A correlation in the Ashkin–Teller model on the edge-decorated diamond lattice

The infinite edge-decorated diamond lattice has sites A to F in each cell (x,y,z). The bonds are A–B, A–F(0,0,−1), B–C, B–D, B–E(−1,0,0), C–F(0,−1,0), D–F, E–F and their translates, where a bare letter means cell 0. Each site has an arrow at 0, 1, 2 or 3 right angles. δᵢⱼ is 1 for parallel arrows, oᵢⱼ is 1 for opposite ones, and both are otherwise 0. The Boltzmann weight has a factor (3/2)^(−oᵢⱼ + δᵢⱼ) for each bond. Bound ⟨oᵢⱼ⟩ on sites E and F, averaged over the lattice's symmetries, in any periodic Gibbs state.

Bounds are rounded outwards (lower ones down, upper ones up), and the gaps between them come from the printed numbers.

Averaging over lattice symmetries and rotations and reflections of all the spins together keeps a state Gibbs. In a Gibbs state any finite set of free sites has Boltzmann probabilities given its boundary (the Dobrushin–Lanford–Ruelle equations), but the boundary's distribution is unknown. So any quantity's average lies between its least and greatest conditional mean, and terms that average to zero by symmetry may be added to it first. The tables give these conditional means, with one boundary state for each distinct row of means, and in each ⟨X⟩ is the wanted average.

Let site 0 = A be free, with the boundary 1 = B, 2 = F(0,0,−1). Take X = (o₀₁ + o₀₂)/2.
boundary | odds 0:1:2:3 | X
00 | 81:36:16:36 | 16/169
01 | 9:9:4:4 | 2/13
02 | 1:1:1:1 | 1/4
X is least at 00, so ⟨X⟩ ≥ 16/169. X is greatest at 02, so ⟨X⟩ ≤ 1/4.

Let sites 0 = A and 1 = B be free, with the boundary 2 = F(0,0,−1), 3 = C, 4 = D, 5 = E(−1,0,0). Take X = o₀₁, Y = δ₀₁ and V = (δ₁₃ + δ₁₄ + δ₁₅)/3. By symmetry ⟨Y⟩ = ⟨V⟩.
boundary | X | Y | V | X − (1/10)(Y − V) | X + (1/10)(Y − V)
0000 | 0.122 | 0.424 | 0.617 | 0.141 | 0.103
0001 | 416/3129 | 1261/3129 | 442/1043 | 845/6258 | 0.131
0002 | 64/441 | 169/441 | 134/441 | 0.137 | 0.153
0011 | 0.1464 | 0.3780 | 0.4137 | 0.150 | 0.143
0012 | 104/651 | 78/217 | 0.280 | 0.152 | 0.168
0013 | 64/441 | 169/441 | 0.285 | 0.1353 | 0.155
0022 | 169/961 | 324/961 | 0.283 | 0.170 | 0.181
0111 | 0.158 | 0.356 | 0.594 | 0.182 | 0.134
0112 | 0.173 | 0.338 | 306/749 | 0.180 | 0.166
0113 | 104/651 | 78/217 | 0.293 | 0.153 | 0.166
0122 | 0.190 | 0.317 | 0.399 | 0.198 | 0.182
0123 | 169/961 | 324/961 | 264/961 | 0.170 | 175/961
0222 | 0.2055 | 0.2989 | 0.5731 | 0.233 | 0.178
X − (1/10)(Y − V) is least at 0001, so ⟨X⟩ ≥ 845/6258. X + (1/10)(Y − V) is greatest at 0123, so ⟨X⟩ ≤ 175/961.

Let sites 0 = A, 1 = B and 2 = C be free, with the boundary 3 = F(0,0,−1), 4 = D, 5 = E(−1,0,0), 6 = F(0,−1,0). Take X = (o₀₁ + o₁₂)/2, Y = o₀₂, V = (o₀₄ + o₀₅ + o₂₄ + o₂₅)/4 and W = (o₁₄ + o₁₅)/2. By symmetry ⟨Y⟩ = ⟨V⟩ and ⟨X⟩ = ⟨W⟩.
boundary | X | Y | V | W | X + (9/26)(Y − V) − (3/32)(X − W) | X + (4/21)(Y − V) − (1/26)(X − W)
0000 | 0.130 | 0.199 | 0.130 | 0.075 | 0.149 | 0.141
0001 | 0.1456 | 52/233 | 0.1669 | 0.0845 | 0.159 | 0.154
0002 | 0.1645 | 1/4 | 0.2236 | 16/169 | 0.167 | 0.167
0010 | 0.143 | 0.205 | 42/233 | 32/233 | 0.151 | 0.147
0011 | 0.1456 | 52/233 | 42/233 | 32/233 | 0.160 | 0.153
0012 | 0.1631 | 1/4 | 0.2315 | 2/13 | 0.169 | 0.166
0013 | 0.160 | 72/313 | 0.232 | 2/13 | 0.159 | 0.159
0020 | 0.1569 | 0.2117 | 0.2608 | 0.2516 | 0.1488 | 0.151
0021 | 0.160 | 72/313 | 1/4 | 1/4 | 0.162 | 0.160
0022 | 0.163 | 1/4 | 0.259 | 1/4 | 0.168 | 0.165
0110 | 0.1565 | 0.2119 | 0.2040 | 0.0942 | 0.153 | 0.156
0112 | 0.162 | 1/4 | 0.205 | 16/169 | 0.171 | 0.168
0113 | 0.175 | 117/493 | 0.262 | 52/493 | 0.160 | 0.168
0120 | 0.1720 | 0.2184 | 279/986 | 169/986 | 0.150 | 0.160
0123 | 0.175 | 117/493 | 279/986 | 169/986 | 0.159 | 0.166
0130 | 0.157 | 0.212 | 0.239 | 0.248 | 0.156 | 0.155
0132 | 0.1631 | 1/4 | 0.2408 | 1/4 | 0.174 | 0.1682
0220 | 0.1884 | 0.2253 | 0.3203 | 0.1175 | 0.149 | 0.168
X + (9/26)(Y − V) − (3/32)(X − W) is least at 0020, so ⟨X⟩ ≥ 0.1488. X + (4/21)(Y − V) − (1/26)(X − W) is greatest at 0132, so ⟨X⟩ ≤ 0.1682.

Using every such identity gives a linear program for the boundary states' probabilities. Each row below adds one set of free sites, which replaces any that it contains. Gaps are relative to |⟨oᵢⱼ⟩ − 1/4|, the distance from random states, which is 0.0930 at the last row's midpoint.
region added | unknowns | ⟨oᵢⱼ⟩ ≥ | ⟨oᵢⱼ⟩ ≤ | gap | time
each single site | 11 | 0.094 | 0.250 | 168% | 0.01 s
A, B | 13 | 0.136 | 0.182 | 49% | 0.01 s
A, B, C | 18 | 0.150 | 0.167 | 18% | 0.01 s
F(0,0,−1), A, B | 91 | 0.150 | 0.167 | 18% | 0.09 s
A, B, C, D | 86 | 0.150 | 0.164 | 15% | 0.1 s
E(−1,0,0), A, B, C, D | 81 | 0.150 | 0.164 | 15% | 0.1 s

In row 3, the range is [0.129, 0.189] from one region and its own symmetries alone, the same with identities between single sites and [0.150, 0.167] with those between pairs. With the weight (3/2)^(δᵢⱼ) changed to w^(δᵢⱼ), row 3 gives [0.172, 0.177] at w = 8/7, [0.166, 0.173] at w = 5/4, [0.119, 0.160] at w = 2 and [0.067, 0.160] at w = 3.